Bounds on the spin states of two spin-3/2 ions joined by a ligand at 90°

The cluster has eight orbitals and 10 electrons, with model parameters in eV:
- ions A and B: orbitals d₁, d₂ and d₃ at ε = −5.8; U = 4, J = 0.8
- ligand L: orbitals x and y at ε = −6; U = 3, J = 0.6
Each atom has Σ εᵢnᵢ + U Σ nᵢ↑nᵢ↓, plus Kanamori's (U − 5J/2)nᵢnⱼ − 2J Sᵢ·Sⱼ + J(c†ᵢ↑c†ᵢ↓cⱼ↓cⱼ↑ + h.c.) for each pair of its orbitals. The hopping −t Σσ (c†ᵢσ cⱼσ + h.c.) has t = 0.85 for A(d₁)–L(x), A(d₁)–L(y) and B(d₁)–L(y); t = −0.85 for B(d₁)–L(x).

E(S) is this finite model's lowest energy with total spin S, measured from −37.2 eV, the rounded minimum without hopping. Which spin is lowest, and how much of the Hilbert space does a proof need?

Bounds are rounded outwards (lower ones down, upper ones up, after a tiny safety margin that can shift even round values). Unless stated otherwise, differences and percentages come from the printed numbers, and those marked ≤ are rounded up.

Write n(s) for an atom with n electrons and spin s. The atomic multiplets used below are
- A and B: 2(1) at −10; 2(0) at −8.4; 3(3/2) at −12.6; 3(1/2) at −10.2; 4(1) at −9.6; 4(0) at −8
- L: 2(1) at −10.8; 2(0) at −9.6 and −8.4; 3(1/2) at −12; 4(0) at −12

Sort the states of spin S into classes by the multiplet on each atom, merging classes that differ by a symmetry of the bond pattern. If a state's parts have lengths xₖ, then ⟨H⟩ ≥ Σ fₖxₖ² − 2Σ τₖₗxₖxₗ, where fₖ is class k's atomic energy and τₖₗ, for l < k, is the norm of the hopping between two classes. So this comparison matrix's lowest eigenvalue bounds E(S) from below. H also conserves the parity of the electron count in each of {A(d₁), L(x), L(y), B(d₁)}, A(d₂), A(d₃), B(d₂) and B(d₃), so each parity sector can have its own matrix, and E(S) is at least the least of their bounds. Numerically a lowest state lies in (even, odd, odd, odd, odd) for S = 0 and 3. There the matrix has 13 classes for S = 0 and three classes for S = 3.

class | A L B | f | τ to earlier rows, S = 0 | τ to earlier rows, S = 3 | x² at the bound, S = 3 | true weight
1 | 3(3/2) 4(0) 3(3/2) | 0 | – | – | 0.800 | 0.800
2 | 4(1) 3(1/2) 3(3/2) | 3 | 1.70 to 1 | 1.70 to 1 | 0.192 | 0.192
3 | 3(1/2) 4(0) 3(1/2) | 4.8 | – | no such state | – | –
4 | 4(1) 3(1/2) 3(1/2) | 5.4 | 1.70 to 3 | no such state | – | –
5 | 4(1) 4(0) 2(1) | 5.6 | 1.39 to 2, 0.981 to 4 | no such state | – | –
6 | 4(0) 3(1/2) 3(1/2) | 7 | 1.70 to 3 | no such state | – | –
7 | 4(1) 2(1) 4(1) | 7.2 | 0.981 to 2, 1.39 to 4 | 1.70 to 2 | 0.008 | 0.008
8 | 4(1) 2(0) 4(1) | 8.4 | 1.39 to 2, 0.981 to 4 | no such state | – | –
9 | 4(0) 4(0) 2(0) | 8.8 | 1.70 to 6 | no such state | – | –
10 | 4(1) 2(1) 4(0) | 8.8 | 1.20 to 4, 1.20 to 6 | no such state | – | –
11 | 4(1) 2(0) 4(1) | 9.6 | 1.39 to 2, 0.981 to 4 | no such state | – | –
12 | 4(0) 2(0) 4(0) | 11.6 | 1.70 to 6 | no such state | – | –
13 | 4(0) 2(0) 4(0) | 12.8 | 1.70 to 6 | no such state | – | –

With their entries unrounded, the matrices' lowest eigenvalues are at least −0.94466 and −0.83227. Next, keep all states below a cut in f. Alone they give an upper bound. Keeping their coupling to the rest, whose own block is replaced by floors from its comparison matrix, gives a lower bound. For S = 3 the cuts keep 1, 1, 13 and 28 of 28 states. The last row is a verified diagonalization, and the others took 20 s in all.

method | E(0) | E(1) | E(2) | E(3)
classes by charge alone | ≥ −1.7377 | ≥ −1.7379 | ≥ −1.3884 | ≥ −0.8618
classes by multiplet | ≥ −1.0183 | ≥ −1.5782 | ≥ −1.4395 | ≥ −0.8618
classes by multiplet and parity | ≥ −0.9447 | ≥ −1.1636 | ≥ −1.1495 | ≥ −0.8323
cut at 1 eV | [−0.945, 0.001] | [−1.164, 0.001] | [−1.150, 0.001] | [−0.833, 0.001]
cut at 3 eV | [−0.945, 0.001] | [−1.164, 0.001] | [−1.150, 0.001] | [−0.833, 0.001]
cut at 6 eV | [−0.891, −0.767] | [−0.899, −0.767] | [−0.8294, −0.7671] | [−0.8323, −0.7671]
cut at 10 eV | [−0.8264, −0.8263] | [−0.8274, −0.8273] | [−0.8294, −0.8293] | [−0.8323, −0.8322]
all states | [−0.82633, −0.82632] | [−0.82733, −0.82732] | [−0.82931, −0.82930] | [−0.83227, −0.83226]

For S = 3 the multiplet bound in the sector shown is tight to 10⁻⁶ eV before rounding. Finer classes needn't help: for S = 2, splitting the charge classes by multiplet lowers the bound. The ground state is a septet, and the quintet is 2.95 to 2.97 meV higher. Given its upper bound, the rows down to the cut at 10 eV already exclude the other spins shown. Comparing the bounds by multiplet and parity with each other would wrongly favour S = 1. Successive intervals from S = 0 are in the ratio 1 : 1.98 : 2.96, where a Heisenberg coupling gives 1 : 2 : 3 and pure double exchange gives equal ones.

With every hopping scaled, the bound by multiplet and parity and a numerical eigenvector give these brackets.

factor | E(0) | E(1) | E(2) | E(3) | width/|E(3)|
0.25 | [−0.06014, −0.05947] | [−0.0611, −0.0594] | [−0.0612, −0.0594] | [−0.05953, −0.05952] | ≤0.02%
0.5 | [−0.2398, −0.2299] | [−0.255, −0.230] | [−0.256, −0.230] | [−0.23059, −0.23058] | ≤0.01%
1.5 | [−2.070, −1.640] | [−3.049, −1.643] | [−2.667, −1.649] | [−1.65742, −1.65741] | ≤0.01%
2 | [−3.531, −2.579] | [−6.113, −2.584] | [−4.494, −2.594] | [−2.60912, −2.60911] | ≤0.01%